Building the Kantorovich potential of four electrons on 8 sites of a square lattice

A finite lattice model has four electrons, at most two per site. The sites are A (1,0), B (0,1), C (1,1), D (2,1), E (0,2), F (1,2), G (2,2), H (1,3):

    A
  B C D
  E F G
    H

The Coulomb pair energy 60/r is rounded to w = 60, 42, 30, 27, 20 at squared distances r² = 1, 2, 4, 5, 9. A pair on one site has w = 90. The mean occupations are ρ = A 0.2, B 0.3, C 0.5, D 0.4, E 0.4, F 0.9, G 0.9, H 0.4. A plan is a mixture of configurations (lists of occupied sites) with these means, and V is the least mean repulsion of any plan. No quantum state with these occupations has less.

The pair energies are
   A  B  C  D  E  F  G  H
A 90 42 60 42 27 30 27 20
B    90 60 30 60 42 27 27
C       90 60 42 60 42 30
D          90 27 42 60 27
E             90 60 30 42
F                90 60 60
G                   90 42
H                      90

Given any potential u on the sites, call a configuration's repulsion minus its sum of u its net energy. If c is the lowest of the 266 net energies, averaging gives V ≥ c + Σ u_i ρ_i. Start from the Hartree potential Σ_j w_ij ρ_j, rounded: u = A 148, B 174, C 220, D 197, E 189, F 248, G 222, H 183. The lowest is CEGH, with c = 228 − 220 − 189 − 222 − 183 = −586, so V ≥ −586 + 842.4 = 256.4.

If every lowest configuration has at most k electrons in a set S, but ρ(S) > k, raising u on S by δ gains δ(ρ(S) − k), until a fuller configuration ties. Each step scans many sets for an S with a large gain. It lists the configurations that are lowest, then one that ties with them soonest and its present net energy.
1. S = ADFGH has ρ = 2.8 but gets 2 from CEGH. BDFG has 3 there, at 261 − 174 − 197 − 248 − 222 = −580, so δ = 6. Now u = (154, 174, 220, 203, 189, 254, 228, 189), c = −598, V ≥ 261.2.
2. S = A has ρ = 0.2 but gets none from BDFG, CEGH. AFFG has 1 there, at 297 − 154 − 254 − 254 − 228 = −593, so δ = 5. Now u = (159, 174, 220, 203, 189, 254, 228, 189), c = −598, V ≥ 262.2.
3. S = ACD has ρ = 1.1 but gets 1 from AFFG, BDFG, CEGH. ADFF has 2 there, at 276 − 159 − 203 − 254 − 254 = −594, so δ = 4. Now u = (163, 174, 224, 207, 189, 254, 228, 189), c = −602, V ≥ 262.6.
4. S = BCEF has ρ = 2.1 but gets 2 from ADFF, AFFG, BDFG, CEGH. BDFF has 3 there, at 288 − 174 − 207 − 254 − 254 = −601, so δ = 1. Now u = (163, 175, 225, 207, 190, 255, 228, 189), c = −604, V ≥ 262.7.
5. S = CDFGH has ρ = 3.1 but gets 3 from ADFF, AFFG, BDFF, BDFG, CEFG, CEGH. CFGH has 4 there, at 294 − 225 − 255 − 228 − 189 = −603, so δ = 1. Now u = (163, 175, 226, 208, 190, 256, 229, 190), c = −607, V ≥ 262.8.

The lowest configurations can now be mixed into ρ, and such a plan attains the bound:
probability | configuration | repulsion | sum of u
0.3 | BDFG | 30 + 42 + 27 + 42 + 60 + 60 = 261 | 868
0.3 | CEGH | 42 + 42 + 30 + 30 + 42 + 42 = 228 | 835
0.1 | ADFF | 42 + 30 + 30 + 42 + 42 + 90 = 276 | 883
0.1 | AFFG | 30 + 30 + 27 + 90 + 60 + 60 = 297 | 904
0.1 | CEFG | 42 + 60 + 42 + 60 + 30 + 60 = 294 | 901
0.1 | CFGH | 60 + 42 + 30 + 60 + 60 + 42 = 294 | 901
Hence V = 0.3·261 + 0.3·228 + 0.1·276 + 0.1·297 + 0.1·294 + 0.1·294 = 262.8, which is 158.47 below the mean field, ½Σ_ij w_ij ρ_i ρ_j = 421.27. Relative to that 158.47, the gap was 4.0% initially, 1.0% after step 1, 0.13% after step 3 and 0.063% after step 4.

A state with this density exceeds V by its mean net energy above c. The next configurations are AEFG (3 above), DEFG (3 above), BDFH (6 above), CDFH (6 above), AFGH (8 above) and CEGG (9 above). So any state with this density, quantum or classical, whose repulsion is at most 263.1 has at least 90% of its probability on the seven lowest ones.